Using the spin of an open shell in a 2-RDM bound: 9 electrons in 6 orbitals of the radical anion of selenium dioxide

O₂Se⁻, the radical anion of selenium dioxide (SMILES O=[Se]=O, with its heavy atoms numbered from the left). Bond lengths in Å: O1–Se, Se–O3 1.65. We keep 9 electrons in 6 localized ROHF/def2-SVP orbitals of the doublet, and freeze the other 42. Filled in the mean field: 1 = σ(O1–Se), 2 = s(O1), 3 = π(O1–Se), 4 = π(Se–O3). Half filled: 5 = π*(O1–Se–O3). Empty: 6 = σ*(O1–Se).

H = Σ h_pq E_pq + ½ Σ (pq|rs)(E_pq E_rs − δ_qr E_ps), where E_pq = a_p†a_q + b_p†b_q, and a and b annihilate up and down electrons. Our bounds are for this finite model, defined by these rounded integrals, with h_pq = h_qp, (pq|rs) = (qp|rs) = (rs|pq) and all others zero. Repulsion integrals under 5 were replaced by their mean field. All energies are in millihartree.
h11 = −4445, h22 = −4384, h33 = −3809, h44 = −2511, h55 = −2632, h66 = −3090, h12 = −415, h16 = −624, h26 = −76, h34 = 54, h35 = −539, h45 = 124
(11|11) = 750, (11|22) = 537, (11|33) = 570, (11|44) = 260, (11|55) = 368, (11|66) = 558, (22|22) = 836, (22|33) = 610, (22|44) = 198, (22|55) = 319, (22|66) = 454, (33|33) = 586, (33|44) = 233, (33|55) = 348, (33|66) = 461, (44|44) = 586, (44|55) = 348, (44|66) = 290, (55|55) = 368, (55|66) = 358, (66|66) = 477
(12|12) = 26, (13|13) = 57, (15|15) = 10, (16|16) = 140, (23|23) = 90, (25|25) = 27, (26|26) = 38, (34|34) = 11, (35|35) = 90, (36|36) = 23, (45|45) = 90, (46|46) = 5, (56|56) = 17
(11|12) = 54, (11|16) = 129, (11|26) = 51, (11|34) = −7, (11|35) = 92, (11|45) = −49, (22|16) = 172, (22|26) = −62, (22|34) = −35, (22|35) = 181, (22|45) = −41, (33|12) = 37, (33|16) = 127, (33|26) = 10, (33|34) = −20, (33|35) = 132, (33|45) = −45, (44|16) = −32, (44|26) = 19, (44|34) = −20, (44|35) = −45, (44|45) = 132, (55|12) = 8, (55|26) = 21, (55|34) = 5, (55|35) = −11, (55|45) = −11, (66|12) = 26, (66|16) = 74, (66|26) = 32, (66|35) = 50, (66|45) = −33
(12|16) = 29, (12|26) = 24, (12|35) = 15, (13|15) = 9, (13|23) = 39, (13|24) = −6, (13|25) = 22, (13|36) = 12, (13|46) = −8, (13|56) = 23, (14|36) = −5, (15|23) = 13, (15|25) = 5, (15|36) = 14, (16|34) = −22, (16|35) = 86, (23|24) = −12, (23|25) = 49, (23|36) = 13, (23|56) = 10, (24|25) = −7, (25|56) = 8, (26|34) = 5, (26|35) = −12, (34|35) = −21, (34|45) = −21, (35|45) = −6, (46|56) = −6

How cheaply can we narrow the window on the energy E of the lowest doublet, and how much comes from its spin alone? The variational 2-RDM (two-electron reduced density matrix) lower bound, or bootstrap, is a semidefinite program. Its unknowns are the one- and two-body moments (expectation values), and it minimizes ⟨H⟩ under conditions that the true state meets. The moments that it finds, the minimizer, need not be those of any state. They can be taken real, and averaged over spin rotations and the changes of orbitals' signs that leave H unchanged. For an open shell, averaging over rotations makes the program smaller but the bound weaker. We start with the sum rules ⟨N⟩ = 9, ⟨E_pq N⟩ = 9⟨E_pq⟩ and ⟨S²⟩ = ¾, and with ⟨O†O⟩ ≥ 0 for every O that removes two electrons (the P condition), adds two (Q) or moves one (G). Our plan from the start is to take the state with Sz = S in place of the average over rotations. In the first step we compare that with some cheap conditions, and then we set a target for the gap. At each later step we try further conditions, going on to larger ones, up to a limit, if none gains much. We shortlist them by their results, and from that list keep the cheapest that meets the target, or else the cheapest that gains at least three quarters as much as the best.

For orbital 1, say, α1 = a1†a1, β1 = b1†b1, α1′ = 1 − α1, n1 = E11, m1 = 2 − n1, S1 is its spin, and z1, s1 and d1 project on zero, single and double occupation. A configuration lists the number of electrons in each orbital. The upper bound comes from a trial state, here the lowest doublet eigenvector, at −18383.276. Its main configurations, with their weights rounded down, are 222210 97.7%, 121221 0.95%, 022212 0.58%, 221220 0.36%, 211221 0.14%, 112212 0.05%. Numbers are computed in floating point unless they are called proved. Proved bounds are rounded outwards. Unproved energies and gains can be off by 1 in their last digit, as we round them so that they add up. Working uses the printed numbers, an expectation value given without working uses the unrounded moments, and a 0 may be a small number rounded.

Step 1. P, Q and G give −18384.334, which leaves a gap of 1.058. We show a few of the moments, rounded, in units of 10⁻⁴. We mostly pick ones that differ a lot from the trial state's, or that a test below depends on.
moment | meaning | trial state | minimizer
d6 | σ*(O1–Se) doubly occupied | 75 | 91
S1·S3 | spin correlation of σ(O1–Se) and π(O1–Se) | −17 | −36
S1·S5 | spin correlation of σ(O1–Se) and π*(O1–Se–O3) | 0 | 28
S1·S6 | spin correlation of σ(O1–Se) and σ*(O1–Se) | −69 | −72
S2·S5 | spin correlation of s(O1) and π*(O1–Se–O3) | −3 | −2
E61² | a pair from σ(O1–Se) to σ*(O1–Se) | −1498 | −1537
E51E63 | electrons from σ(O1–Se) to π*(O1–Se–O3) and from π(O1–Se) to σ*(O1–Se) | 446 | 268
Against the trial state, the minimizer changes the terms of H that move no electrons by +2.33. Among the others, it saves most on moving two electrons from σ(O1–Se) and π(O1–Se) to π*(O1–Se–O3) and σ*(O1–Se) (−1.36), then a pair from σ(O1–Se) to σ*(O1–Se) (−0.55).

In this step we search separately for inequalities that involve the total spin, and reserve up to two numbered tests for them, even if other kinds of test promise more. To find the other numbered tests, we scan thousands of simple inequalities and equations at the minimizer, and pick a few that it breaks, favouring short ones with a large estimated gain.

(1) While π*(O1–Se–O3) holds one electron, the other orbitals have spin 0 or 1, to make ½ in all. Then S5·S = ½(S² + S5² − (S − S5)²) is ¾ or −¼. So S5·S ≤ ¾ s5.
⟨S5·S⟩ = ⟨¾ s5 + S1·S5 + S2·S5 + S3·S5 + S4·S5 + S5·S6⟩ = ¾(9839) + 28 + (−2) + (−2) + 0 + (−11) ≈ 7392
⟨¾ s5 − S5·S⟩ = ¾(9839) − 7392 = −12.75, which is impossible. The trial state gives 2.9. Mixing in 12.75/15.65 ≈ 81% of the trial state would repair it, so alone it can close at most that much of the gap.

(2) Let T = S4 + S5, the spin of π(Se–O3) and π*(O1–Se–O3), and R = S − T. They must couple to spin ½, so T·S = ½(S² + T² − R²) is 0 if T² = 0, and otherwise has these ranges: T² = ¾, −¼ to ¾; T² = 2, −½ to 1. So T² − T·S ≥ 0.
⟨T·R⟩ = ⟨S1·S4 + S2·S4 + S3·S4 + S4·S6 + S1·S5 + S2·S5 + S3·S5 + S5·S6⟩ = 0 + 0 + 0 + 0 + 28 + (−2) + (−2) + (−11) = 13
With T·S = T² + T·R, ⟨T² − T·S⟩ = ⟨−T·R⟩ = −13, which is impossible. The trial state gives 2.9. So alone it can close at most 13/15.9 ≈ 82% of the gap.

(3) An odd number of electrons in σ(O1–Se) and s(O1) leaves a net spin. With Y = m1 + m2 − 1 and T = S1 + S2 + 2 S6, Y + 2Tz is odd, so its square is at least 1, and averaging over rotations gives 3Y² + 4T² ≥ 3.
⟨Y²⟩ = ⟨1 − m1 − m2 + 2 z1 + 2 z2 + 2 m1m2⟩ = 10000 − 234 − 38 + 2(61) + 2(5) + 2(6) = 9872
⟨T²⟩ = ⟨¾ s1 + ¾ s2 + 3 s6 + 2 S1·S2 + 4 S1·S6 + 4 S2·S6⟩ = ¾(113) + ¾(27) + 3(105) + 2(−4) + 4(−72) + 4(−14) = 68
⟨3Y² + 4T² − 3⟩ = 3(9872) + 4(68) − 30000 = −112, which is impossible. The trial state gives 107. So alone it can close at most 112/219 ≈ 51% of the gap.

Erdahl's T1 condition is ⟨O†O + OO†⟩ ≥ 0 for any sum O of products of three annihilators. The three-body terms cancel. T2 is like T1, but for products of a creator followed by two annihilators. Braces limit O to some orbitals. Three sets in braces give the orbitals for each of O's three factors. We can ask that a few orbitals have a positive reduced density matrix, with only the electron numbers and spins that the other orbitals can complete. Its higher moments are new unknowns, shared with any other condition on those orbitals.
A condition's cost is its number of Lagrange multipliers: one for an equation or inequality, and r(r + 1)/2 for each spin block with r rows, which makes 2034 for P, Q and G. Its least eigenvalue is that of its matrix at the current minimizer, in the moments' units, with a row for each distinct product of operators. Its gain is the rise in the bound when we add it and solve again. A density matrix has a row for each allowed state. Higher moments are chosen to make the least eigenvalue as large as possible, even where kept conditions share them.
Instead of averaging over rotations, we can take the member |ψ⟩ of the multiplet with Sz = S. Its up and down moments are then separate unknowns, the sum rules say that N↑ − 5, N↓ − 4 and S₊ = Σ a_p†b_p annihilate it, and each block has one change in Sz instead of one spin.
To search for good orbitals for a type of condition, we estimate the gains of many choices, solve with up to three of the most promising, and list the best. Other candidates may just take the orbitals of a numbered test. In all we solve with 15 conditions, and list 9.
condition | cost | least eigenvalue | gain
(2) alone | 1 | – | 0.140
(1) alone | 1 | – | 0.126
(3) alone | 1 | – | 0.044
(1) for every choice of orbitals | 6 | – | 0.130
T1 on {1,2,5,6} | 220 | −13 | 0.165
density matrix of {1,3,5,6} | 297 | −4.3 | 0.651
T2 on {1,5,6} | 423 | −28 | 0.174
T2 on {3,4,5,6}†{1,6}{1,2,3,6} | 1386 | −24 | 0.488
P, Q and G for Sz = S | 5772 | – | 0.835
Taking Sz = S gains most in this table, but we put a low cap on the others' cost. Adding all of T1 instead would gain 0.385 at a cost of 2695. As planned, we take Sz = S from now on, and the gap falls to 0.223. We set a target of 0.02.

Step 2. The unit is now 10⁻⁵.
moment | meaning | trial state | minimizer
s5 | π*(O1–Se–O3) singly occupied | 98502 | 98441
m1n6 | holes in σ(O1–Se) times electrons in σ*(O1–Se) | 3462 | 3551
α3 − β3 | spin density of π(O1–Se) | 1433 | 1480
α5 − β5 | spin density of π*(O1–Se–O3) | 98464 | 98400
E61E53 | electrons from σ(O1–Se) to σ*(O1–Se) and from π(O1–Se) to π*(O1–Se–O3) | −13404 | −13687

The negative eigenvalues of the whole T1 matrix, over spin orbitals, add up to −111 in those units, with most weight on products of the orbitals 136 (19%), 366 (19%), 156 (18%) and 115 (11%). Those of T2 add up to −1395, led by 6†15 (5%), 6†16 (5%), 1†36 (5%) and 3†16 (4%).

(4) This tests the amplitude for moving two electrons from π(O1–Se) and π*(O1–Se–O3) to σ(O1–Se) and σ*(O1–Se) with the T2 operators u = a3†b1b6, v = a1†b1b5 and w = a2†b1b5, writing (u,v) for ⟨u†v + vu†⟩.
(u,u) = ⟨β1α3′β6 + β1′α3β6′⟩ = ⟨β1′ − β1′α3′ − β1′β6 + α3′β6⟩ = 1039 − 24 − 1022 + 43 = 36
(v,v) = ⟨α1′β1β5 + α1β1′β5′⟩ = ⟨β1′ − α1′β1′ + α1′β5 − β1′β5⟩ = 1039 − 606 + 607 − 426 = 614
(w,w) = ⟨β1α2′β5 + β1′α2β5′⟩ = ⟨β1′ − β1′α2′ − β1′β5 + α2′β5⟩ = 1039 − 32 − 426 + 93 = 674
(u,v) = ⟨−a1†b6†b5a3⟩ = 157
(u,w) = ⟨−a2†b6†b5a3⟩ = −61
(v,w) = ⟨a2†a1β1′ − a2†a1β5⟩ = 139 − 235 = −96
For O = 17u − 4v + w, (O,O) = 289(36) + 16(614) + 674 − 136(157) + 34(−61) − 8(−96) = −1756, which is impossible. The trial state gives 894.

(5) In a doublet, the spins of π(Se–O3) and π*(O1–Se–O3) are correlated equally along every axis, since 3 S4z S5z − S4·S5 has spin 2, which can't couple ½ to ½.
⟨3 S4z S5z − S4·S5⟩ = ⟨−½ α4′α5 + ½ β4′α5 + ½ α4′β5 + a4†b5†b4a5 − ½ β4′β5⟩ = −½(3) + ½(18) + ½(1) + 0 − ½(23) = −3.5, which is impossible.

Spin-resolved P, Q and G count only the part of O|ψ⟩ whose spin equals its Sz = M ≥ 0. With O′ = [S₊, O] and O″ = [S₊, O′], its squared norm is ⟨O†O⟩ − ⟨O′†O′⟩/(2M + 2) + ⟨O″†O″⟩/(2(2M + 2)(2M + 3)). The quadrupole sum rules say that all two-body operators of spin 2 have zero expectation in a doublet.
We solve with 12 conditions, and list 9.
condition | cost | least eigenvalue | gain
(4) with any coefficients | 6 | −6.2 | 0.003
density matrix of {1,3,6} | 100 | – | 0.009
quadrupole sum rules | 120 | – | 0.025
T2 on {1,2,3}†{1}{5,6} | 384 | −6.2 | 0.003
T1 on {1,2,5,6} | 620 | −22 | 0.010
spin-resolved Q | 786 | 0 | 0.000
spin-resolved P | 786 | 3.9 | 0.000
T2 on {1,6}†{3,5}{1,2,6} | 1488 | −33 | 0.100
spin-resolved G | 3294 | −13 | 0.023
We keep T2 on {1,6}†{3,5}{1,2,6}, and the gap falls to 0.123.

Step 3. The unit is now 10⁻⁶.
moment | meaning | trial state | minimizer
m4 | holes in π(Se–O3) | 164 | 400
s5 | π*(O1–Se–O3) singly occupied | 985022 | 984536
α3 − β3 | spin density of π(O1–Se) | 14333 | 14619
α5 − β5 | spin density of π*(O1–Se–O3) | 984642 | 984052
E61E53 | electrons from σ(O1–Se) to σ*(O1–Se) and from π(O1–Se) to π*(O1–Se–O3) | −134041 | −135205

The negative eigenvalues of T1 add up to −463, led by 136 (27%), 366 (21%), 156 (20%) and 166 (9%). Those of T2 add up to −7162, led by 1†16 (4%), 6†16 (4%), 1†36 (4%) and 6†15 (4%).

(6) In a doublet, the spins of σ(O1–Se) and σ*(O1–Se) are correlated equally along every axis, since 3 S1z S6z − S1·S6 has spin 2, which can't couple ½ to ½.
⟨3 S1z S6z − S1·S6⟩ = ⟨−½ α1′α6 + ½ β1′α6 + ½ α1′β6 + a1†b6†b1a6 − ½ β1′β6⟩ = −½(12168) + ½(6605) + ½(6294) + 4625 − ½(10026) = −22.5, which is impossible.

We solve with 9 conditions, and list 7.
condition | cost | least eigenvalue | gain
density matrix of {1,2,5} | 100 | – | 0.001
quadrupole sum rules | 120 | – | 0.017
T1 on {1,2,5,6} | 620 | −20 | 0.000
spin-resolved P | 786 | 63 | 0.000
spin-resolved Q | 786 | 0 | 0.000
T2 on {1,2,6}†{1,6}{3,5} | 1488 | −112 | 0.033
spin-resolved G | 3294 | −55 | 0.009
The last addition has cut the gain of T1 on {1,2,5,6} from 0.010 to 0.000. We keep T2 on {1,2,6}†{1,6}{3,5}, and the gap falls to 0.090.

Step 4. The unit is now 10⁻⁵.
moment | meaning | trial state | minimizer
m4 | holes in π(Se–O3) | 16 | 39
m4n6 | holes in π(Se–O3) times electrons in σ*(O1–Se) | 19 | 53
α4 − β4 | spin density of π(Se–O3) | 13 | 31
α5 − β5 | spin density of π*(O1–Se–O3) | 98464 | 98419
E61² | a pair from σ(O1–Se) to σ*(O1–Se) | −14978 | −15051
Against the trial state, the minimizer changes the terms of H that move no electrons by +0.298. Among the others, it saves most on moving a pair from σ(O1–Se) to σ*(O1–Se) (−0.102), then two electrons from σ(O1–Se) and π(O1–Se) to π*(O1–Se–O3) and σ*(O1–Se) (−0.094), then an electron from σ(O1–Se) to s(O1) (−0.051).

The negative eigenvalues of T1 add up to −32, led by 136 (29%), 366 (21%), 156 (17%) and 166 (8%). Those of T2 add up to −650, led by 6†16 (4%), 1†16 (4%), 1†36 (3%) and 5†16 (3%).

(7) In a doublet, the spins of π*(O1–Se–O3) and σ*(O1–Se) are correlated equally along every axis, since S5·S6 − 3 S5z S6z has spin 2, which can't couple ½ to ½.
⟨S5·S6 − 3 S5z S6z⟩ = ⟨−½ α5α6 + ½ β5α6 + ½ α5β6 − a5†b6†b5a6 − ½ β5β6⟩ = −½(1472) + ½(744) + ½(1181) − (−1) − ½(463) = −4, which is impossible.

T2′ extends T2 by letting each of its two squares add its own single annihilators, on any of the same orbitals, to O. A triangle inequality says that the probabilities of an occupation pattern on three spin orbitals and of its opposite have a nonnegative sum.
We solve with 18 conditions, and list 12. From a long list like this one we also drop some at random, but never the best of all.
condition | cost | least eigenvalue | gain
quadrupole sum rules | 120 | – | 0.018
T1 on {1,2,3,4} | 620 | 97727 | 0.000
spin-resolved P | 786 | 7.0 | 0.000
spin-resolved Q | 786 | 0 | 0.000
all triangle inequalities | 880 | 2.0 | 0.000
T2 on {3,5,6}†{2,5}{3,6} | 1488 | −1.6 | 0.001
spin-resolved G | 3294 | −3.3 | 0.007
T2 on {1,2,3,5,6}†{1,6}{1,3,6} | 3320 | −0.88 | 0.000
T1 on {5,6}{1,2,5,6}{1,2,3,4,6} | 3402 | −9.5 | 0.009
T2′ on {1,2,3}†{1,2}{1,5,6} | 3662 | −2.2 | 0.003
all of T1 | 8610 | −16 | 0.035
T2 on {1,2,3,4,5,6}†{1}{2,3,4,5,6} | 9120 | −3.4 | 0.004
We keep all of T1, and the gap falls to 0.055.

Step 5. The unit is now 10⁻⁶.
moment | meaning | trial state | minimizer
m4 | holes in π(Se–O3) | 164 | 313
m4n6 | holes in π(Se–O3) times electrons in σ*(O1–Se) | 194 | 414
α4 − β4 | spin density of π(Se–O3) | 133 | 254
α5 − β5 | spin density of π*(O1–Se–O3) | 984642 | 984383
E61² | a pair from σ(O1–Se) to σ*(O1–Se) | −149780 | −150209

The negative eigenvalues of T2 add up to −3937, led by 1†16 (4%), 6†16 (4%), 1†36 (3%) and 3†16 (3%).

(8) In a doublet, the spins of s(O1) and σ*(O1–Se) are correlated equally along every axis, since 3 S2z S6z − S2·S6 has spin 2, which can't couple ½ to ½.
⟨3 S2z S6z − S2·S6⟩ = ⟨−½ α2′α6 + ½ β2′α6 + ½ α2′β6 + a2†b6†b2a6 − ½ β2′β6⟩ = −½(1897) + ½(1001) + ½(819) + 728 − ½(1404) = −12.5, which is impossible.

We solve with 9 conditions, and list 8.
condition | cost | least eigenvalue | gain
density matrix of {3,5,6} | 100 | – | 0.002
quadrupole sum rules | 120 | – | 0.015
spin-resolved Q | 786 | 0 | 0.000
spin-resolved P | 786 | 75 | 0.000
spin-resolved G | 3294 | −35 | 0.007
T2 on {1,2,3,4,5}†{1,2}{1,5,6} | 7130 | −26 | 0.006
T2′ on {1,2,5,6} | 9912 | −27 | 0.011
T2′ on {1,2,3,4,5,6}†{1,5,6}{1,3,5,6} | 20514 | −143 | 0.044
We keep T2′ on {1,2,3,4,5,6}†{1,5,6}{1,3,5,6}, and the gap falls to 0.011.

That meets the target. All three spin-resolved conditions and the quadrupole sum rules, in place of our additions, would leave 0.188. Leaving out each addition in turn would lose 0.000, 0.000, 0.004 and 0.044. So all of T1, the costliest that the target can spare, could now be dropped, which would save 8610 and leave a gap of 0.015. For comparison, P, Q and G for Sz = S would leave 0.076 with all of T1 at a cost of 8610, or 0.000 with all of T2′ at a cost of 109632.

For the conditions that we kept, the Lagrange multipliers write H as a constant plus terms with nonnegative expectation values (a sum-of-squares certificate, too long to print). Rounding them and the trial state, checking in exact arithmetic and rounding the result outwards proves −18383.287 ≤ E ≤ −18383.275.
Evaluating the certificate in the trial state shows where the remaining gap is, rounded so as to add up: 0.002 in Q, 0.001 in G, 0.004 in all of T1 and 0.004 in T2′ on {1,2,3,4,5,6}†{1,5,6}{1,3,5,6}. The other conditions have under 0.001 each.